Two biased qubits with ZZ coupling, and one mode with transverse coupling

With Pauli matrices X, Y, Z and an untruncated oscillator a, in units of a's quantum,
H = 0.1(X₁ + X₂) + 1.5Z₁ + 3Z₂ + 0.5Z₁Z₂ + a†a + X₁(a + a†).
Bound the ground energy E from below, by sums of squares and by constraints on the ground state's moments.

Bounds are rounded outwards (lower ones down, upper ones up). Gaps and percentages come from the printed numbers, unless stated otherwise.

H is real. A Ritz state with up to 10 quanta gives E ≤ −4.459885, which is S ≈ 0.453 below the uncoupled level at −4.007. Dropping the square A†A with A = X₁ + a leaves −1 + 0.1(X₁ + X₂) + 1.5Z₁ + 3Z₂ + 0.5Z₁Z₂, so E ≥ −5.0070, a gap of 1.2 S.

Any other squares A†A may be dropped too, if what remains acts on the qubits alone. Letting A combine a, a† and qubit operators of the same symmetry gives −4.5464, closing 84% of that gap. Further terms in A, the best pair first, with the runners-up in brackets:
Z₁a and Z₁a†: −4.4862, 95% closed (in their place, the pair with Z₁Z₂a would reach about −4.4862 and that with X₁a −4.5405).
X₁a and X₁a†: −4.4774, 97% closed (in their place, the pair with iY₁a would reach about −4.4774 and that with X₁Z₂a −4.4774).

Pruned and rounded, such a certificate is H = R + Σ Qᵢⱼvᵢ†vⱼ, with Q positive semidefinite and given by its lower triangle:
v = (X₁, iY₁, Z₂, a, a†, Z₁a, Z₁a†),
Q = [0.713; −0.54, 0.673; −0.05, 0.042, 0.025; 0.392, −0.124, 0.027, 0.458; 0.114, −0.104, −0.027, 0.005, 0.037; −0.102, 0.383, −0.031, 0.04, 0, 0.459; −0.122, 0.111, 0.031, 0, −0.04, −0.005, 0.046].
Expanding reproduces H's terms with oscillators, here up to adjoints:
X₁a: 0.392 + 0.114 + 0.383 + 0.111 = 1
a†a: 0.458 + 0.037 + 0.459 + 0.046 = 1
iY₁a: 0.102 − 0.122 + 0.124 − 0.104 = 0
Z₂a: 0.027 − 0.027 = 0
Z₁Z₂a: −0.031 + 0.031 = 0
a²: 0.005 − 0.005 = 0
Z₁a†a: 2·0.04 − 2·0.04 = 0
What remains is R = −1.494 + 0.1(X₁ + X₂) + 0.5Z₁ + 3Z₂ + 0.1X₁Z₂ + 0.5Z₁Z₂, whose lowest eigenvalue gives E ≥ −4.497. This short version closes 93% of the first gap.

Allowing every A that is linear in the oscillator is the same as minimizing ⟨H⟩ over moments of degree 2 with all ⟨A†A⟩ ≥ 0, and gives −4.4774. An eigenstate also has ⟨[H, O]⟩ = 0, which that optimum violates. Of the most violated cases, these four gain most, with shares from unrounded bounds:
[H, X₁a] = −1 − X₁a + 3iY₁a + iY₁Z₂a has the mean 0.068. Imposed alone, it closes 17% of what is left.
[H, X₁Z₂a] = −Z₂ + iY₁a − 0.2iX₁Y₂a − X₁Z₂a + 3iY₁Z₂a has the mean −0.068. Imposed alone, it closes 17% of what is left.
[H, Z₁a] = −iY₁ − 0.2iY₁a − Z₁a − 2i(Y₁a² + Y₁a†a) has the mean 0.046. Imposed alone, it closes 2.7% of what is left.
[H, Z₁Z₂a] = −iY₁Z₂ − 0.2i(Y₁Z₂a + Z₁Y₂a) − Z₁Z₂a − 2i(Y₁Z₂a² + Y₁Z₂a†a) has the mean −0.046. Imposed alone, it closes 2.7% of what is left.
A ground state has ⟨O†[H, O]⟩ ≥ 0 as well, since O cannot lower its energy. One case limits the fourth moment:
O = a²: ⟨2X₁a†²a + 2a†²a²⟩ ≤ 0.

In the table O runs over the products whose commutator fits the degree, and ⟨Oᵢ†[H, Oⱼ]⟩ is a positive matrix.
constraints | moments | lower bound | gap/S | time
degree 2: squares | 51 | −4.4774 | 0.039 | 20 ms
and [H, O] | 51 | −4.4643 | 0.0097 | 20 ms
and O†[H, O] | 51 | −4.46028* | 8.7e-4 | 0.1 s
degree 4: squares alone | 125 | −4.4774 | 0.039 | 0.1 s
and O†[H, O] for O = a² | 125 | −4.46084 | 0.0021 | 60 ms
and [H, O] | 125 | −4.46031 | 9.4e-4 | 90 ms
and O†[H, O] | 125 | −4.459908* | 5.1e-5 | 0.5 s
*Proved, but the solver was too inaccurate to tell whether these constraints give more.
Squares of degree 4 alone gain nothing, as their quartic terms cannot cancel. The solver's residuals are bounded with the ground state's ‖aᵏψ‖ ≤ 1, which follows from taking those powers for O. Maximizing ⟨H⟩ under the last row's constraints gives E ≤ −4.459842 with no trial state.

With ⟨H⟩ held below the Ritz bound, the sixth row encloses these moments of the equal mixture of ground states:
moment | first row's optimum (uncertified) | proved
⟨X₁⟩ | −0.334 | [−0.42, −0.40]
⟨Z₁⟩ | −0.640 | [−0.655, −0.652]
⟨X₂⟩ | −0.038 | [−0.0378, −0.0377]
⟨Z₂⟩ | −0.999 | [−0.9993, −0.9991]
⟨Z₁Z₂⟩ | 0.639 | [0.652, 0.654]
⟨X₁a⟩ | −0.657 | [−0.611, −0.607]
⟨a²⟩ | 0.657 | [0.607, 0.611]
⟨a†a⟩ | 0.511 | [0.452, 0.457]